Weighted clusters for the transverse-field Ising ferromagnet on a five-coordinated trigonal net, J = (−0.8, −1, −1), h = 3

Spins 1/2 with Pauli matrices X, Y, Z sit on an infinite five-coordinated trigonal net. Its 3D cell has six sites (A1 to A6), and A4(1,1,0) is A4 shifted by (1,1,0) cells. Each cell's 15 bonds form three symmetry classes:
class 1, J₁ = −0.8: A1–A4, A1–A4(1,1,0), A2–A3, A2–A3(1,0,0), A5–A6, A5–A6(0,1,0) (making chains)
class 2, J₂ = −1: A1–A3(1,0,0), A1–A5(1,0,1), A2–A4, A2–A6, A3–A5, A4–A6(0,0,1) (making chains)
class 3, J₃ = −1: A1–A2, A3–A6, A4–A5(0,−1,1) (making dimers)
H = Σ J ZᵢZⱼ − h Σ Xᵢ counts each bond once, with h = 3. Bound the ground-state energy per site, e.

Bounds are rounded outwards (lower ones down, upper ones up), and a tiny safety margin can shift even round values. Unless stated otherwise, gaps and percentages come from the printed numbers.

Let z₁, z₂, z₃ be the means of ⟨ZZ⟩ over each class and x that of ⟨X⟩ over the sites. Then e = −0.8 z₁ − z₂ − 0.5 z₃ − 3x. A site's X term anticommutes with its half of its bonds, of norm 2.3. Their squares add, so e ≥ −√(3² + 2.3²) ≥ −3.7803.

Any state bounds e from above. These repeat a unit along the given cell vectors, perhaps with commuting or disjoint gates on top, so that interval arithmetic can evaluate them on the infinite lattice.
optimized unit | repeated by | e ≤
six unentangled spins | (1,0,0) (0,1,0) (0,0,1) | −3.2782
six spins with 15 commuting gates exp(−iθSᶻSᶻ), one a bond, in local axes | (1,0,0) (0,1,0) (0,0,1) | −3.3074
one 16-site and one 8-site cluster | (2,2,0) (1,0,1) (1,0,−1) | −3.2967
one 16-site and one 8-site cluster joined by six 4-site gates | (2,2,0) (1,0,1) (0,1,1) | −3.3089

For Anderson's cluster bound, spread one cell's total couplings, −4.8 for z₁, −6 for z₂, −3 for z₃ and −18 for x, over the matching terms in a cluster, to make an operator W. Averaged over its symmetry copies, ⟨W⟩ = 6e in the ground state, so e ≥ λ/6 for its lowest eigenvalue λ. The weights can be tuned, and other terms added with weights that cancel over equivalent places, since neither changes that average. These are five of 46 clusters tried with tuned weights, each the best trade-off of bound and simplicity in its size range, except IV, picked as a weaker contrast:
I, A1 with four of its five neighbours: A1, A2, A3(1,0,0), A5(1,0,1), A4(1,1,0)
II, A1 with its five neighbours and one further site: A1, A2, A3(1,0,0), A5(1,0,1), A4(1,1,0), A4, A3(1,0,1)
III, a class-3 bond with its six neighbours: A1, A2, A4, A3(1,0,0), A6, A5(1,0,1), A3, A4(1,1,0)
IV, a hexagon with two of its twelve neighbours: A1, A4, A6(0,0,1), A2(0,0,1), A3(1,0,1), A5(1,0,1), A5(0,−1,1), A6(1,0,1)
V, a class-3 bond with its six neighbours and two further sites: A1, A2, A4, A3(1,0,0), A6, A5(1,0,1), A3, A4(1,1,0), A5, A6(1,1,1)

The table has certified lower bounds on e, with the number of free weights in brackets. The gap is from a row's best bound to the best trial state's energy, relative to that energy's magnitude, 3.3089.
cluster | sites | bonds by class | equal weights | tuned weights | added pair terms | added three-site terms | gap | seconds
I | 5 | 2+2+2 | −3.5175 | −3.4318 (7) | −3.4313 (13) | −3.4313 (20) | 3.7% | 0.2
II | 7 | 3+4+2 | −3.4962 | −3.3808 (12) | −3.3755 (30) | −3.3753 (72) | 2.0% | 2
III | 8 | 4+4+3 | −3.4763 | −3.3670 (6) | −3.3632 (12) | −3.3632 (19) | 1.6% | 0.5
IV | 8 | 4+4+2 | −3.4516 | −3.4234 (5) | −3.4118 (12) | −3.4115 (19) | 3.1% | 0.5
V | 10 | 6+6+3 | −3.4440 | −3.3569 (9) | −3.3484 (22) | −3.3483 (50) | 1.2% | 10
On V, tuned weights close 64% of the gap from −3.4440, added pair terms 6.3% and added three-site terms 0.074%. The 7 sites of II beat the 8 of IV by 0.0362.

Number the sites of V from 1 to 10. Each row's terms share its weight evenly.
for | terms | equal weight | mean in a ground state of that W | tuned weight
z₁ | 1–3, 2–4 | −1.6 | 0.469 | −2
z₁ | 1–8, 2–7 | −1.6 | 0.486 | −2.5
z₁ | 5–9, 6–10 | −1.6 | 0.411 | −0.3
z₂ | 1–4, 2–3 | −2 | 0.485 | −2.6
z₂ | 1–6, 2–5 | −2 | 0.508 | −3.1
z₂ | 7–9, 8–10 | −2 | 0.430 | −0.3
z₃ | 1–2 | −1 | 0.588 | −2.8
z₃ | 5–7, 6–8 | −2 | 0.497 | −0.2
x | 1, 2 | −3.6 | 0.652 | −11.5
x | 3, 4 | −3.6 | 0.833 | −2.6
x | 5, 6 | −3.6 | 0.774 | −2
x | 7, 8 | −3.6 | 0.780 | −1.7
x | 9, 10 | −3.6 | 0.864 | −0.2
Equal weights let x be 0.652 on site 1 but 0.864 on the equivalent site 9. Tuning gives these two terms the weights −5.8 and −0.10, and both means become 0.763 in a mixture of the tuned W's lowest states. With these rounded weights, interval Cholesky factorization proves W ≥ −20.1413, so e ≥ −3.3569.

That optimum still tells apart operators that the lattice makes equivalent. Added terms equalize the sets (a), (b) and (c) in turn, each the best of up to four tried, using three of the 13 further free weights.
set | added terms | mean just before its turn | weight
(a) | Z₁Z₁₀, Z₂Z₉ | 0.377 | −1.27
(a) | Z₃Z₄ | 0.453 | 1.27
(b) | Y₁Y₂ | −0.128 | −0.88
(b) | Y₅Y₇, Y₆Y₈ | −0.100 | 0.88
(c) | Y₁Y₁₀, Y₂Y₉ | −0.026 | −0.59
(c) | Y₃Y₄ | 0.006 | 0.59
The 13 earlier weights are now −2.17, −2.58, −0.05, −2.81, −3.13, −0.06, −4.45, 1.45, −14.76, −1.18, −0.86, −0.55, −0.65. With this rounding, W ≥ −20.0952, so e ≥ −3.3492, a gain of 0.0077. With unrounded weights, the three steps bring 40.7%, 36.6% and 22.7% of the gain. The table's −3.3484 comes from a separate certificate, with all 22 free weights tuned to seven decimals.

The best lower bound is the table's entry for V with added three-site terms, whose certificate isn't printed. So −3.3483 ≤ e ≤ −3.3089, which is 0.0307 to 0.0701 below the unentangled state's −3.2782. Quantum Monte Carlo on 1296 sites at temperature 1/10 gives an uncertified −3.3117 ± 0.0008, 93% of the way from the lower bound to the upper.
uncertified mean | optimum of cluster V | best trial state | difference × coefficient in e
z₁ | 0.4585 | 0.5247 | −0.0530
z₂ | 0.4729 | 0.5302 | −0.0573
z₃ | 0.4716 | 0.5378 | −0.0331
x | 0.7576 | 0.6967 | 0.1827
The last column adds up to 0.0393, which differs from cluster V's gap of 0.0394 owing to rounding.

Retuning cluster V, without added terms, at other values of h gives these bounds, beside its uncertified means:
h | e ≥ | z₁ | z₂ | z₃ | x
0 | −2.3001 | 1.00 | 1.00 | 1.00 | 0.00
1 | −2.4092 | 0.95 | 0.95 | 0.95 | 0.22
2 | −2.7451 | 0.79 | 0.79 | 0.79 | 0.46
4 | −4.2107 | 0.23 | 0.25 | 0.25 | 0.91
5 | −5.1494 | 0.15 | 0.17 | 0.16 | 0.96
7 | −7.0951 | 0.09 | 0.10 | 0.10 | 0.98
Used as a trial state at another h, the original ground state has energy e + (−x)(h − 3), which can't be below that row's bound. Since e ≤ −3.3089, h = 4 gives x ≤ (−4.2107 + 3.3089)/(−1) ≤ 0.902 and h = 2 gives x ≥ (−2.7451 + 3.3089)/1 ≥ 0.563.